Ternary alloy on the star lattice: how to share the energy among clusters

The infinite star lattice has sites (0,−5), (−5,0), (5,0), (3,1), (1,3), (0,5), repeated with periods (4,4) and (−4,8), with metric R² = x² + xy + y². Each site holds an atom X, Y or Z. An X or Y has the energy −μ, and a pair of them has V, labelled by its symmetry class and species. Z has no energy.

class | R² | example | pairs per site
1 | 3 | (5,0) to (3,1) | 1
2 | 4 | (3,1) to (1,3) | 1/2

Bound the ground-state energy per site, E₀, for (V₁_XX, V₁_YY, V₁_XY, V₂_XX, V₂_YY, V₂_XY, μ_X, μ_Y) = (5, 4, −1, 1, 4, 1, 1, 1), (4, 2, 1, 2, 2, 3, 3, 3) and (3, 1, −1, 1, 1, 2, 2, 1).

With θ and P the fractions of sites and of ordered pairs that hold those species, the energy per site is E = V₁_XX P₁_XX + V₁_YY P₁_YY + 2V₁_XY P₁_XY + (1/2)V₂_XX P₂_XX + (1/2)V₂_YY P₂_YY + V₂_XY P₂_XY − μ_X θ_X − μ_Y θ_Y. If a cluster's energy ε averages to E over its symmetry images, then E₀ ≥ min ε. Equal shares divide each coefficient by the number of such terms in the cluster. Optimized shares, from a linear program, move weight between terms that are congruent under the lattice's symmetries. Consistent marginals also allow differences of congruent products that are not in H, which average to zero too. Every bound is checked exactly on all states. The clusters need not be nested, and a site's letter also stands for its value.

sites | cluster | terms in θ_X, θ_Y, P₁_XX, P₁_YY, P₁_XY, P₂_XX, P₂_YY, P₂_XY | states up to symmetry
4 | a (4,−1), b (5,0), c (3,1), d (1,3) | 4, 4, 3, 3, 6, 1, 1, 2 | 54
6 | a (4,−1), b (5,0), c (3,1), d (1,3), e (−1,4), f (0,5) | 6, 6, 6, 6, 12, 1, 1, 2 | 216

For (5, 4, −1, 1, 4, 1, 1, 1), take species Y where y ≡ 3 mod 4; species X for 0; otherwise species Z (6-site cell). Its moments (θ_X, θ_Y, P₁_XX, P₁_YY, P₁_XY, P₂_XX, P₂_YY, P₂_XY) are (1/3, 1/3, 0, 0, 1/6, 1/3, 0, 0), so E₀ ≤ −5/6. The table gives a lowest state of each cluster under equal shares, and its lower bounds. Gaps, in brackets, are relative to the ordering energy (a uniformly random configuration’s energy minus this one’s), 1/2 + 5/6 = 4/3. Consistent marginals gain nothing over optimized shares on these clusters.

sites | lowest state | equal | optimized
4 | XYZX | −13/12 (19%) | −5/6
6 | ZXYZXY | −1 (13%) | −5/6

So E₀ = −5/6. On 4 sites equal shares pick XYZX, which, averaged over the cluster's symmetries, gives ⟨aʸbˣ⟩ = 1/2 but ⟨aˣcʸ⟩ = 0 (aˣ is 1 if a holds X, and otherwise 0), although these are congruent.

For (4, 2, 1, 2, 2, 3, 3, 3), take the structure found for (5, 4, −1, 1, 4, 1, 1, 1). Its moments are (1/3, 1/3, 0, 0, 1/6, 1/3, 0, 0), so E₀ ≤ −4/3. Gaps, in brackets, are relative to the ordering energy, −5/9 + 4/3 = 7/9. Consistent marginals gain nothing over optimized shares on these clusters.

sites | lowest state | equal | optimized
4 | XYZX | −23/12 (75%) | −4/3
6 | ZXYZXY | −5/3 (43%) | −4/3

So E₀ = −4/3. On 4 sites equal shares pick XYZX, which gives ⟨cˣ⟩ = 0 but ⟨dˣ⟩ = 1.

For (3, 1, −1, 1, 1, 2, 2, 1), take the structure found for (5, 4, −1, 1, 4, 1, 1, 1). Its moments are (1/3, 1/3, 0, 0, 1/6, 1/3, 0, 0), so E₀ ≤ −7/6. Gaps, in brackets, are relative to the ordering energy, −4/9 + 7/6 = 13/18. Consistent marginals gain nothing over optimized shares on these clusters.

sites | lowest state | equal | optimized
4 | XYZX | −19/12 (58%) | −7/6
6 | XYZXYY | −3/2 (46%) | −7/6

So E₀ = −7/6.

The linear programs took 0.07 s on 4 sites and 0.08 s on 6 sites.